Raising a lower bound with cutting planes, one fixed square at a time: one Si–C π bond and one Si–Si σ bond of the molecule CC=[SiH][SiH3] with its Si3–Si4 bond stretched to 4.40 Å

The molecule C₂H₈Si₂ (SMILES CC=[SiH][SiH3], with its heavy atoms numbered from the left), with its Si3–Si4 bond stretched from 2.29 to 4.40 Å. Bond lengths in Å: C2–Si3 1.76. We keep 4 electrons in 4 atom-centred combinations of RHF/6-31G orbitals, and freeze the other 44. They are 1 = sp(Si3→Si4), 2 = sp(Si4→Si3), 3 = p(C2), 4 = p(Si3).

Let a_p and b_p remove an up and a down electron from orbital p, and E_pq = a_p†a_q + b_p†b_q. Then H = Σ h_pq E_pq + ½ Σ (pq|rs) (E_pq E_rs − δ_qr E_ps) is defined by these rounded integrals, with h_pq = h_qp and (pq|rs) = (qp|rs) = (rs|pq). Any others are set to zero. That can drop small repulsion integrals. With that and the rounding, this H is only a model of the active space. Energies are in millihartree.
h11 = −1135, h22 = −769, h33 = −958, h44 = −984, h12 = −54, h34 = −91
(11|11) = 428, (11|22) = 178, (11|33) = 218, (11|44) = 337, (22|22) = 349, (22|33) = 120, (22|44) = 146, (33|33) = 598, (33|44) = 253, (44|44) = 368
(12|12) = 3, (13|13) = 2, (14|14) = 47, (24|24) = 2, (34|34) = 5
(11|34) = −7, (22|34) = −2, (33|12) = −9, (33|34) = −12, (44|34) = −3
(13|14) = −5, (14|24) = 5

E₀ is the lowest energy of this finite-basis H for N↑ = 2 up and N↓ = 2 down electrons. Write u_p = a_p†a_p and d_p = b_p†b_p for the occupations. ⟨H⟩ is linear in the moments, the expectation values of normal-ordered products, which make up the reduced density matrices (RDMs). As H is real, we can take the state to be real, so that a product and its adjoint have the same moment. We also average every state over exchanging up and down, so that ⟨d1⟩ = ⟨u1⟩ and so on. Minimizing ⟨H⟩ over all values of the moments that meet a chosen set of necessary conditions is a semidefinite program, and gives a lower bound (the variational 2-RDM method, or bootstrap).

The N-representability conditions that we impose are:
- Sum rules: ⟨(N↑ − 2)X⟩ = ⟨(N↓ − 2)X⟩ = 0, where X is 1, a_p†a_q or b_p†b_q.
- Box bounds: a product of occupations has a moment between 0 and 1, and any other moment is within ±0.5.
- ⟨A†A⟩ ≥ 0 for each single operator A that is a product of one or two creators or annihilators.
- The square O†O has ⟨O†O⟩ ≥ 0 for every real combination O of the operators in a chosen basis, so that their moment matrix ⟨A†B⟩ is positive semidefinite. It has a block for each way of changing N↑ and N↓, up to exchanging them: a†a (with b†b and 1), a†b, aa, ba, a†a†, a†b†, a and a†. Complete blocks give the P (pair), Q (hole pair) and G (particle–hole) conditions.

This H is small enough to diagonalize, so we do that first. To make a trial state, we take the main kets of the exact lowest state, and optimize and round their amplitudes. This trial state, which we don't normalize, gives an upper bound. In its kets, pq creates the singlet pair a_p†b_q† + a_q†b_p†, and pp creates a_p†b_p†.
ψ = 20|12 34⟩ + 11|11 34⟩ + 11|12 33⟩ + 11|12 44⟩ + 8|11 33⟩ + 7|22 34⟩ + 6|11 44⟩ + 4|22 33⟩ + 4|22 44⟩ + 3|14 23⟩
Its energy is U ≈ −2805.576, and its correlation energy, counted from the determinant of its most occupied natural orbitals, is 68. The orbitals hold 1.09, 0.91, 1.01 and 0.99 electrons. By the gap we mean U minus the lower bound, and by a gain or loss a rise or fall of the lower bound. We also solve with complete blocks beforehand, and use that bound and E₀ to judge our progress and decide when to stop.

We start with these operators in the basis:
Complete blocks: a†a, a†a†, a†b†
The bound is then −2814.42.

Instead of enlarging the basis, we now add cutting planes: single conditions ⟨O†O⟩ ≥ 0, in which O has up to 5 terms with fixed coefficients. The most violated cut on a few operators is the lowest eigenvector of their moment matrix at the minimizer. We also try 1 − θ times that matrix plus θ times the trial state's, which favours an O that nearly annihilates ψ. The eigenvectors are scaled and rounded to integers.

If the square averages to −v at the minimizer and to s in ψ, then moving the minimizer a fraction v/(v + s) of the way to ψ satisfies the cut. So its gain has the ceiling gap × v/(v + s). At each step we search all the operators, in the basis or not, for small sets that give a violated cut, and shortlist up to ten by cheap estimates that use ψ. We make their cuts for θ = 0, 0.5, 0.8 and 0.95, and discard any that the minimizer satisfies. We try the rest by solving again, and keep the best. Those that we show or work through are picked afterwards: the winner, and a random sample that favours cuts from the same set. Choices are made before rounding, and ties or very near ties are broken arbitrarily. Gains, losses and computed bounds follow from the rounded gaps, so a very small gain or loss shows as zero. Moments, matrix entries, weights and other diagnostics are each rounded from unrounded values, so they can disagree in the last digits, or show as zero when small. Numbers are computed in floating point unless they are called proved. Proved bounds are rounded outwards, and the windows between them come from the printed numbers, as do percentages. By the minimizer we mean the optimal moments, taken near their analytic centre if they aren't unique.

The dual solution is a certificate: it writes ⟨H⟩ as the bound plus nonnegative terms, such as weighted squares. A term's slack is its value in ψ, so the slacks add up to the gap and show where the bound, or ψ, falls short. In a tight certificate, an operator's square can therefore have a large weight only if the operator nearly annihilates ψ. A certificate's split into squares isn't unique, so squares that we quote in different places can come from different splits.

Step 1. The gap is 8.84. We try 18 cuts, and show 6.
Slack in each block or other part of the certificate, leaving out any that rounds to zero: a†a 7.1, a†a† 0.1, a†b† 1.6.
Terms with most slack, taking at most one from each block: the square of a1†a4 + b1†b4 + 0.57 a4†a1 + 0.57 b4†b1 + … with weight 29 has 2.6; the square of a1†b4† + a4†b1† + 0.32 a1†b3† + 0.32 a3†b1† + … with weight 12 has 0.8.
The minimizer has ⟨a1†b3†b2a4⟩ = 0.12 (0.02 in ψ; coefficient 0 in ⟨H⟩). For A = a1†b2, B = a4†b3 and C = a4†b4,
⟨A†A⟩ = ⟨u2⟩ − ⟨u1d2⟩ = 0.055
⟨A†B⟩ = −⟨a1†b3†b2a4⟩ = −0.122, ⟨B†B⟩ = ⟨u3⟩ − ⟨u3d4⟩ = 0.134
⟨A†C⟩ = −⟨a1†b4†b2a4⟩ = −0.015, ⟨B†C⟩ = ⟨a3†a4⟩ − ⟨d4a3†a4⟩ = 0.223, ⟨C†C⟩ = ⟨u4⟩ − ⟨u4d4⟩ = 0.38
In ψ, these entries are 0.0591; −0.0153, 0.1407; −0.0051, 0.22236, 0.369.
θ | O | ⟨O†O⟩ | in ψ | ceiling | gain
0 | 2A + 2B − C | −0.67 | 0.18 | 7.0 | 1.83
0.5 | 4B + 3A − 2C | −2.2 | 0.40 | 7.5 | 2.01
0.8 | 5B − 3C + 2A | −2.0 | 0.16 | 8.2 | 2.07
0.95 | 7B − 4C + 2A | −2.8 | 0.24 | 8.1 | 1.90
0.5 | a1†b2 + a3†b3 − a3†b4 + a4†b3 | −0.36 | 0.041 | 7.9 | 1.76
0.95 | 3 a1†b2 − a3†b4 | −0.027 | 0.58 | 0.39 | 0.00
We keep the square of 5 a4†b3 − 3 a4†b4 + 2 a1†b2. To see why a4†b3 and a4†b4 go together, note that a4†b3|12 33⟩ = a4†b4|12 34⟩. These kets have amplitudes 11 and 20 in ψ, so they cancel in a4†b3 − 0.55 a4†b4. Its square averages to 0.0078 in ψ, against 0.14 for a4†b3 alone.

Step 2. The gap is 6.77. We try 20 cuts, and show 8.
The minimizer has ⟨a3†b3†b4a4⟩ = 0.108 (0.130 in ψ; coefficient 10 in ⟨H⟩, counting every term with this moment) and ⟨u4d4⟩ = 0.100 (0.125 in ψ). For A = b3a4, B = b4a4, C = b3a3 and D = b1a1,
⟨A†A⟩ = ⟨u3d4⟩ = 0.357
⟨A†B⟩ = ⟨d4a3†a4⟩ = 0.1990, ⟨B†B⟩ = ⟨u4d4⟩ = 0.0997
⟨A†C⟩ = ⟨d3a3†a4⟩ = 0.2158, ⟨B†C⟩ = ⟨a3†b3†b4a4⟩ = 0.1077, ⟨C†C⟩ = ⟨u3d3⟩ = 0.123
⟨A†D⟩ = ⟨a1†b1†b4a3⟩ = 0.027, ⟨B†D⟩ = ⟨a1†b1†b4a4⟩ = −0.017, ⟨C†D⟩ = ⟨a1†b1†b3a3⟩ = −0.012, ⟨D†D⟩ = ⟨u1d1⟩ = 0.17
In ψ, these entries are 0.3652; 0.2130, 0.125; 0.2224, 0.1301, 0.137; 0, 0, 0, 0.145.
θ | O | ⟨O†O⟩ | in ψ | ceiling | gain
0 | 3A − 3B − 2C − D | −0.42 | 0.16 | 4.9 | 0.46
0.5 | 4A − 4B − 3C − D | −0.80 | 0.19 | 5.5 | 0.68
0.8 | 9A − 9B − 6C − D | −3.3 | 0.31 | 6.2 | 0.55
0.95 | 4B − 3A + C | −0.28 | 0.018 | 6.4 | 0.18
0.95 | 11 a3†b4 + 9 a2†b1 − 6 a3†b3 − 5 a2†b2 | −7.6 | 0.39 | 6.4 | 0.25
0 | 5 a2†b1 + 5 a3†b4 − 4 a3†b3 − 3 a4†b3 − 2 a2†b2 | −3.2 | 0.34 | 6.1 | 0.37
0 | 4 b4a4 + 3 b3a3 − 2 b4a3 − 2 b3a4 + b1a1 | −0.82 | 0.16 | 5.7 | 0.56
0.5 | 7 b4a4 − 4 b4a3 | −0.55 | 0.040 | 6.3 | 0.25
We keep the square of 4 b3a4 − 4 b4a4 − 3 b3a3 − b1a1. Note that b3a3|12 33⟩ = b3a4|12 34⟩. These kets have amplitudes 11 and 20 in ψ, so they cancel in b3a3 − 0.55 b3a4. Its square averages to 0.0028 in ψ, against 0.14 for b3a3 alone.

Step 3. The gap is 6.09. We try 17 cuts, and show 4.
Slack by part: a†a 4.6, cuts 0.8, a†a† 0.1, a†b† 0.6.
The minimizer has ⟨d1a1†a2⟩ = 0.254 (0.239 in ψ; coefficient 0 in ⟨H⟩) and ⟨a1†b1†b2a2⟩ = 0.077 (0.089 in ψ; coefficient 6 in ⟨H⟩). For A = b1a1, B = b2a2, C = b2a1 and D = b1a2,
⟨A†A⟩ = ⟨u1d1⟩ = 0.169
⟨A†B⟩ = ⟨a1†b1†b2a2⟩ = 0.077, ⟨B†B⟩ = ⟨u2d2⟩ = 0.057
⟨A†C⟩ = ⟨d1a1†a2⟩ = 0.254, ⟨B†C⟩ = ⟨d2a1†a2⟩ = 0.151, ⟨C†C⟩ = ⟨u1d2⟩ = 0.397
⟨A†D⟩ = ⟨d1a1†a2⟩ = 0.254, ⟨B†D⟩ = ⟨d2a1†a2⟩ = 0.151, ⟨C†D⟩ = ⟨a1†b2†b1a2⟩ = 0.365, ⟨D†D⟩ = ⟨u1d2⟩ = 0.397
In ψ, these entries are 0.1454; 0.08929, 0.0553; 0.2385, 0.14753, 0.3958; 0.2385, 0.14753, 0.392, 0.3958.
θ | O | ⟨O†O⟩ | in ψ | ceiling | gain
0 | 2A + 2B − C − D | −0.20 | 0.004 | 6.0 | 0.34
0.95 | 8B + 5A − 3C − 3D | −2.0 | 0.02 | 6.0 | 0.49
0.5 | 4 a2†b1 + 4 a3†b4 − 3 a3†b3 − 2 a2†b2 − 2 a4†b3 | −1.3 | 0.12 | 5.6 | 0.41
0.5 | 9 b2a2 − 7 b1a2 + 6 b1a1 | −1.9 | 0.13 | 5.7 | 0.33
We keep the square of 8 b2a2 + 5 b1a1 − 3 b2a1 − 3 b1a2. Note that b1a1|11 34⟩ = b1a2|12 34⟩. These kets have amplitudes 11 and 20 in ψ, so they cancel in b1a1 − 0.55 b1a2. Its square averages to 0.0028 in ψ, against 0.15 for b1a1 alone.

Step 4. The gap is 5.60. We try 17 cuts, and show 7.
Terms with most slack: the square of a1†a4 + b1†b4 − 0.35 a1†a3 − 0.35 b1†b3 + … with weight 30 has 1.7; the square of b3a4 − b4a4 − 0.75 b3a3 − 0.25 b1a1 with weight 44 has 0.5.
The minimizer has ⟨a1†b4†b2a3⟩ = −0.037 (−0.013 in ψ; coefficient 0 in ⟨H⟩). For A = a1†b2, B = a2†b2 and C = a3†b4,
⟨A†A⟩ = ⟨u2⟩ − ⟨u1d2⟩ = 0.0553
⟨A†B⟩ = −⟨d2a1†a2⟩ = −0.1459, ⟨B†B⟩ = ⟨u2⟩ − ⟨u2d2⟩ = 0.4027
⟨A†C⟩ = −⟨a1†b4†b2a3⟩ = 0.0368, ⟨B†C⟩ = −⟨a2†b3†b2a4⟩ = 0.001, ⟨C†C⟩ = ⟨u4⟩ − ⟨u3d4⟩ = 0.1134
In ψ, these entries are 0.0591; −0.14753, 0.3997; 0.0128, 0, 0.129.
θ | O | ⟨O†O⟩ | in ψ | ceiling | gain
0 | 3A + B − C | −0.084 | 0.10 | 2.56 | 0.05
0.5 | 8A + 3B − 2C | −0.58 | 0.40 | 3.3 | 0.07
0.8 | 8A + 3B − C | −0.32 | 0.22 | 3.3 | 0.09
0.5 | 5 a1†b1 + 5 a3†b3 + 4 a2†b2 − 4 a3†b4 + 4 a4†b3 | −2.6 | 0.18 | 5.2 | 0.30
0.5 | 7 a4†b3 + 6 a1†b1 + 5 a2†b2 + 5 a3†b3 | −2.7 | 0.52 | 4.7 | 0.20
0.5 | 9 a3†b4 − 5 a3†b3 + 2 a2†b1 | −0.54 | 0.43 | 3.1 | 0.11
0 | 9 b1a4 + 6 b4a1 − 5 b1a3 − 4 b4a2 − 2 b2a4 | −1.2 | 3.8 | 1.34 | 0.07
We keep the square of 5 a1†b1 + 5 a3†b3 + 4 a2†b2 − 4 a3†b4 + 4 a4†b3. Note that a4†b3|12 33⟩ = −a3†b3|12 34⟩. These kets have amplitudes 11 and 20 in ψ, so they cancel in a4†b3 + 0.55 a3†b3. Its square averages to 0.0078 in ψ, against 0.14 for a4†b3 alone.

Step 5. The gap is 5.30. We try 15 cuts, and show 6.
The minimizer has ⟨a1†b4†b2a3⟩ = −0.034 (−0.013 in ψ; coefficient 0 in ⟨H⟩) and ⟨u4⟩ = 0.484 (0.494 in ψ). For A = a3†b4, B = a1†b2 and C = a3†b3,
⟨A†A⟩ = ⟨u4⟩ − ⟨u3d4⟩ = 0.1101
⟨A†B⟩ = −⟨a1†b4†b2a3⟩ = 0.0345, ⟨B†B⟩ = ⟨u2⟩ − ⟨u1d2⟩ = 0.056
⟨A†C⟩ = ⟨a3†a4⟩ − ⟨d3a3†a4⟩ = 0.2020, ⟨B†C⟩ = −⟨a1†b3†b2a3⟩ = 0.011, ⟨C†C⟩ = ⟨u3⟩ − ⟨u3d3⟩ = 0.3814
In ψ, these entries are 0.12883; 0.01276, 0.0591; 0.2130, 0.0051, 0.369.
θ | O | ⟨O†O⟩ | in ψ | ceiling | gain
0 | 2A − B − C | −0.046 | 0.051 | 2.51 | 0.04
0.5 | 7A − 4C − 2B | −0.38 | 0.25 | 3.2 | 0.04
0.95 | 5A − 3C − B | −0.10 | 0.11 | 2.52 | 0.02
0 | 5 a3†b4 − 4 a1†b2 + 3 a1†b1 + 3 a2†b1 − 2 a3†b3 | −1.1 | 0.29 | 4.2 | 0.13
0.8 | 6 a1†b2 − 6 a3†b4 + 3 a3†b3 − 2 a1†b1 | −1.1 | 0.35 | 4.0 | 0.05
0 | 3 a1†b2 − a1†b1 − a3†b4 | −0.061 | 0.10 | 2.01 | 0.04
We keep the square of 5 a3†b4 − 4 a1†b2 + 3 a1†b1 + 3 a2†b1 − 2 a3†b3. Note that a3†b4|12 44⟩ = a3†b3|12 34⟩. These kets have amplitudes 11 and 20 in ψ, so they cancel in a3†b4 − 0.55 a3†b3. Its square averages to 0.0062 in ψ, against 0.13 for a3†b4 alone.

Step 6. The gap is 5.17. We try 17 cuts, and show 7.
The minimizer has ⟨u1d2⟩ = 0.400 (0.396 in ψ) and ⟨a2†b4†b2a4⟩ = 0.09 (0.05 in ψ; coefficient 4 in ⟨H⟩). For A = a1†b2, B = a2†b2 and C = a4†b4,
⟨A†A⟩ = ⟨u2⟩ − ⟨u1d2⟩ = 0.0544
⟨A†B⟩ = −⟨d2a1†a2⟩ = −0.1456, ⟨B†B⟩ = ⟨u2⟩ − ⟨u2d2⟩ = 0.401
⟨A†C⟩ = −⟨a1†b4†b2a4⟩ = −0.0125, ⟨B†C⟩ = −⟨a2†b4†b2a4⟩ = −0.089, ⟨C†C⟩ = ⟨u4⟩ − ⟨u4d4⟩ = 0.37
In ψ, these entries are 0.0591; −0.14753, 0.3997; −0.005, −0.051, 0.37.
θ | O | ⟨O†O⟩ | in ψ | ceiling | gain
0 | 8A + 3B + C | −0.26 | 0.28 | 2.49 | 0.10
0.5 | 10A + 4B + C | −0.38 | 0.36 | 2.65 | 0.11
0.8 | 13A + 5B + C | −0.55 | 0.53 | 2.63 | 0.12
0.8 | 15 a2†b2 + 14 a4†b4 + 13 a3†b3 + 12 a1†b1 + 8 a1†b2 | −7.3 | 0.26 | 5.0 | 0.05
0.8 | 13 a1†b2 + 5 a2†b2 + 5 a4†b4 + 4 a3†b3 | −1.5 | 0.53 | 3.8 | 0.06
0.5 | 10 b3a3 − 7 b4a4 − 2 b4a3 | −0.21 | 0.13 | 3.2 | 0.04
0.8 | 13 b3a3 − 12 b4a4 − b3a4 | −0.38 | 0.24 | 3.2 | 0.03
We keep the square of 13 a1†b2 + 5 a2†b2 + a4†b4.

Step 7. The gap is 5.05. We try 13 cuts, and show 7.
The minimizer has ⟨u4d4⟩ = 0.107 (0.125 in ψ) and ⟨u3d3⟩ = 0.130 (0.137 in ψ). For A = b4a4 and B = b3a3,
⟨A†A⟩ = ⟨u4d4⟩ = 0.1070
⟨A†B⟩ = ⟨a3†b3†b4a4⟩ = 0.11966, ⟨B†B⟩ = ⟨u3d3⟩ = 0.1296
In ψ, these entries are 0.1250; 0.1301, 0.1369.
θ | O | ⟨O†O⟩ | in ψ | ceiling | gain
0 | 8A − 7B | −0.20 | 0.14 | 3.0 | 0.04
0.5 | 11A − 10B | −0.42 | 0.19 | 3.5 | 0.05
0.8 | 13A − 12B | −0.59 | 0.25 | 3.5 | 0.05
0.95 | 14A − 13B | −0.68 | 0.28 | 3.6 | 0.05
0 | 8 b2a2 + 7 b4a4 − 4 b1a2 − 4 b4a3 + 3 b1a1 | −1.0 | 0.34 | 3.8 | 0.02
0 | 6 b2a2 + 5 b4a4 − 3 b4a3 − 2 b1a2 | −0.40 | 0.054 | 4.4 | 0.01
0.5 | 7 b4a4 − 4 b4a3 + b2a2 | −0.031 | 0.10 | 1.20 | 0.00
We keep the square of 11 b4a4 − 10 b3a3.

Step 8. The gap is 5.00. We try 21 cuts, and show 6.
The minimizer has ⟨u1d2⟩ = 0.399 (0.396 in ψ) and ⟨a1†b3†b2a4⟩ = 0.022 (0.015 in ψ; coefficient 0 in ⟨H⟩). For A = a1†b2, B = a2†b2 and C = a4†b3,
⟨A†A⟩ = ⟨u2⟩ − ⟨u1d2⟩ = 0.053677
⟨A†B⟩ = −⟨d2a1†a2⟩ = −0.143873, ⟨B†B⟩ = ⟨u2⟩ − ⟨u2d2⟩ = 0.40144
⟨A†C⟩ = −⟨a1†b3†b2a4⟩ = −0.02192, ⟨B†C⟩ = −⟨a2†b3†b2a4⟩ = −0.0007, ⟨C†C⟩ = ⟨u3⟩ − ⟨u3d4⟩ = 0.140
In ψ, these entries are 0.0591; −0.14753, 0.3997; −0.0153, 0, 0.141.
θ | O | ⟨O†O⟩ | in ψ | ceiling | gain
0 | 14A + 5B + 2C | −0.27 | 0.63 | 1.50 | 0.03
0.5 | 8A + 3B + C | −0.073 | 0.19 | 1.39 | 0.02
0.5 | 6 a4†b3 + 4 a1†b1 + 4 a2†b1 − 4 a4†b4 + a2†b2 | −0.44 | 0.41 | 2.59 | 0.05
0 | 8 b2a2 − 5 b4a3 + 4 b3a3 + 4 b4a4 − 2 b1a2 | −1.2 | 0.47 | 3.6 | 0.03
0.8 | 10 b3a3 − 6 b4a3 + b2a2 | −0.24 | 0.21 | 2.67 | 0.03
0.5 | 5 b3a3 − 3 b3a4 + b2a2 | −0.11 | 0.094 | 2.70 | 0.04
We keep the square of 6 a4†b3 + 4 a1†b1 + 4 a2†b1 − 4 a4†b4 + a2†b2.

Step 9. The gap is 4.95. We try 20 cuts, and show 8.
The minimizer has ⟨u3d3⟩ = 0.130 (0.137 in ψ) and ⟨a2†b2†b4a3⟩ = 0.021 (0.000 in ψ; coefficient 0 in ⟨H⟩). For A = b3a3, B = b4a3 and C = b2a2,
⟨A†A⟩ = ⟨u3d3⟩ = 0.129734
⟨A†B⟩ = ⟨d3a3†a4⟩ = 0.21772, ⟨B†B⟩ = ⟨u3d4⟩ = 0.36475
⟨A†C⟩ = ⟨a2†b2†b3a3⟩ = −0.004, ⟨B†C⟩ = ⟨a2†b2†b4a3⟩ = 0.0214, ⟨C†C⟩ = ⟨u2d2⟩ = 0.05
In ψ, these entries are 0.13690; 0.22236, 0.3652; 0, 0, 0.055.
θ | O | ⟨O†O⟩ | in ψ | ceiling | gain
0 | 8A − 5B + 2C | −0.35 | 0.32 | 2.59 | 0.02
0.5 | 5A − 3B + C | −0.12 | 0.094 | 2.78 | 0.02
0.8 | 10A − 6B + C | −0.31 | 0.21 | 3.0 | 0.02
0.95 | 5A − 3B | −0.0055 | 0.039 | 0.61 | 0.00
0 | 10 b3a3 − 6 b4a3 + b1a1 | −0.24 | 0.30 | 2.20 | 0.08
0.5 | 13 b3a3 − 8 b3a4 + b1a1 | −0.37 | 0.40 | 2.38 | 0.05
0.5 | 6 b2a2 + 5 b3a3 − 3 b3a4 − 2 b2a1 | −0.48 | 0.071 | 4.3 | 0.01
0.95 | 5 b3a3 − 3 b3a4 | −0.0055 | 0.039 | 0.61 | 0.00
We keep the square of 10 b3a3 − 6 b4a3 + b1a1.

Step 10. The gap is 4.87. We try 17 cuts, and show 7.
The minimizer has ⟨a2†b2†b4a3⟩ = 0.017 (0.000 in ψ; coefficient 0 in ⟨H⟩) and ⟨u4d4⟩ = 0.109 (0.125 in ψ). For A = b2a2, B = b4a4, C = b3a4 and D = b2a1,
⟨A†A⟩ = ⟨u2d2⟩ = 0.0525
⟨A†B⟩ = ⟨a2†b2†b4a4⟩ = −0.0060, ⟨B†B⟩ = ⟨u4d4⟩ = 0.109
⟨A†C⟩ = ⟨a2†b2†b4a3⟩ = 0.0171, ⟨B†C⟩ = ⟨d4a3†a4⟩ = 0.1974, ⟨C†C⟩ = ⟨u3d4⟩ = 0.369
⟨A†D⟩ = ⟨d2a1†a2⟩ = 0.1439, ⟨B†D⟩ = ⟨a1†b2†b4a4⟩ = −0.017, ⟨C†D⟩ = ⟨a1†b2†b3a4⟩ = 0.013, ⟨D†D⟩ = ⟨u1d2⟩ = 0.398
In ψ, these entries are 0.05527; 0, 0.125; 0, 0.2130, 0.3652; 0.14753, 0, 0, 0.3958.
θ | O | ⟨O†O⟩ | in ψ | ceiling | gain
0 | 6A + 5B − 3C − 2D | −0.33 | 0.054 | 4.2 | 0.01
0.5 | 9A + 7B − 4C − 3D | −0.71 | 0.11 | 4.2 | 0.01
0.8 | 8A + 5B − 3D − 3C | −0.40 | 0.040 | 4.4 | 0.01
0.95 | 11A + 5B − 4D − 3C | −0.62 | 0.060 | 4.4 | 0.01
0 | 9 b4a4 + 8 b2a2 + 5 b1a1 − 5 b2a1 − 5 b3a4 | −1.4 | 0.57 | 3.5 | 0.03
0.8 | 10 b2a2 + 9 b4a4 − 6 b1a2 − 5 b4a3 + 4 b1a1 | −1.6 | 0.18 | 4.4 | 0.02
0.95 | 11 b2a2 + 5 b4a4 − 4 b1a2 − 3 b4a3 | −0.62 | 0.060 | 4.4 | 0.01
We keep the square of 9 b4a4 + 8 b2a2 + 5 b1a1 − 5 b2a1 − 5 b3a4.

Step 11. The gap is 4.84. We try 17 cuts, and show 6.
The minimizer has ⟨d4a3†a4⟩ = 0.198 (0.213 in ψ; coefficient −12 in ⟨H⟩) and ⟨a2†b4†b2a4⟩ = 0.075 (0.051 in ψ; coefficient 4 in ⟨H⟩). For A = a4†b3, B = a2†b1, C = a4†b4 and D = a2†b2,
⟨A†A⟩ = ⟨u3⟩ − ⟨u3d4⟩ = 0.140
⟨A†B⟩ = −⟨a1†b4†b2a3⟩ = 0.0139, ⟨B†B⟩ = ⟨u1⟩ − ⟨u1d2⟩ = 0.155
⟨A†C⟩ = ⟨a3†a4⟩ − ⟨d4a3†a4⟩ = 0.2240, ⟨B†C⟩ = −⟨a1†b4†b2a4⟩ = −0.008, ⟨C†C⟩ = ⟨u4⟩ − ⟨u4d4⟩ = 0.373
⟨A†D⟩ = −⟨a2†b3†b2a4⟩ = 0.008, ⟨B†D⟩ = ⟨a1†a2⟩ − ⟨d2a1†a2⟩ = 0.238, ⟨C†D⟩ = −⟨a2†b4†b2a4⟩ = −0.075, ⟨D†D⟩ = ⟨u2⟩ − ⟨u2d2⟩ = 0.401
In ψ, these entries are 0.1407; 0.0128, 0.1492; 0.2224, −0.005, 0.369; 0, 0.2385, −0.051, 0.400.
θ | O | ⟨O†O⟩ | in ψ | ceiling | gain
0 | 6A + 4B − 4C − 3D | −0.53 | 0.11 | 4.0 | 0.02
0.8 | 9A + 7B − 6C − 5D | −1.3 | 0.25 | 4.1 | 0.02
0 | 8 a4†b4 − 7 a4†b3 + 6 a2†b2 + 5 a1†b1 + 4 a3†b3 | −1.5 | 0.31 | 4.0 | 0.02
0.8 | 10 a4†b3 − 6 a4†b4 − a2†b2 | −0.070 | 0.46 | 0.64 | 0.00
0 | 8 b4a4 − 7 b3a4 − 6 b2a2 + 5 b1a1 + 5 b3a3 | −0.58 | 0.57 | 2.44 | 0.01
0.95 | 27 b2a2 − 10 b2a1 − 5 b3a3 + 3 b4a3 | −0.34 | 0.25 | 2.79 | 0.00
We keep the square of 6 a4†b3 + 4 a2†b1 − 4 a4†b4 − 3 a2†b2.

With 11 cuts, the bound is −2810.40 and the gap is 4.82. We stop here, because our limited search finds no candidate that gains much, though a wider one might. These are the cuts' weights in the final certificate, and what each is now worth:
step | gain when added | weight now | loss if removed now
1 | 2.07 | 1.2 | 0.16
2 | 0.68 | 1.5 | 0.13
3 | 0.49 | 0.44 | 0.26
4 | 0.30 | 0.30 | 0.56
5 | 0.13 | 0.46 | 0.22
6 | 0.12 | 0.30 | 0.06
7 | 0.05 | 0.21 | 0.05
8 | 0.05 | 0.20 | 0.05
9 | 0.08 | 0.80 | 0.11
10 | 0.03 | 0.059 | 0.05
11 | 0.02 | 0.084 | 0.02
Putting the cuts' terms into the basis instead (16 more operators), so that the solver can choose the coefficients, leaves a gap of 4.23.

Completing every block, which gives all of P, Q and G, would leave a gap of 4.19. Adding the T1 and T2 conditions as well, ⟨O†O + OO†⟩ ≥ 0 for every cubic O, would leave 0.383.

The sum-of-squares certificate for the conditions that we chose, rounded to rational numbers and verified in exact arithmetic, proves E₀ ≥ −2810.40.

With the trial state, we have proved −2810.40 ≤ E₀ ≤ −2805.57, a window of 4.83, or 7.1% of ψ's correlation energy. Our earlier diagonalization gave E₀ ≈ −2805.94, so the lower bound is off by 4.46 and the upper by 0.37.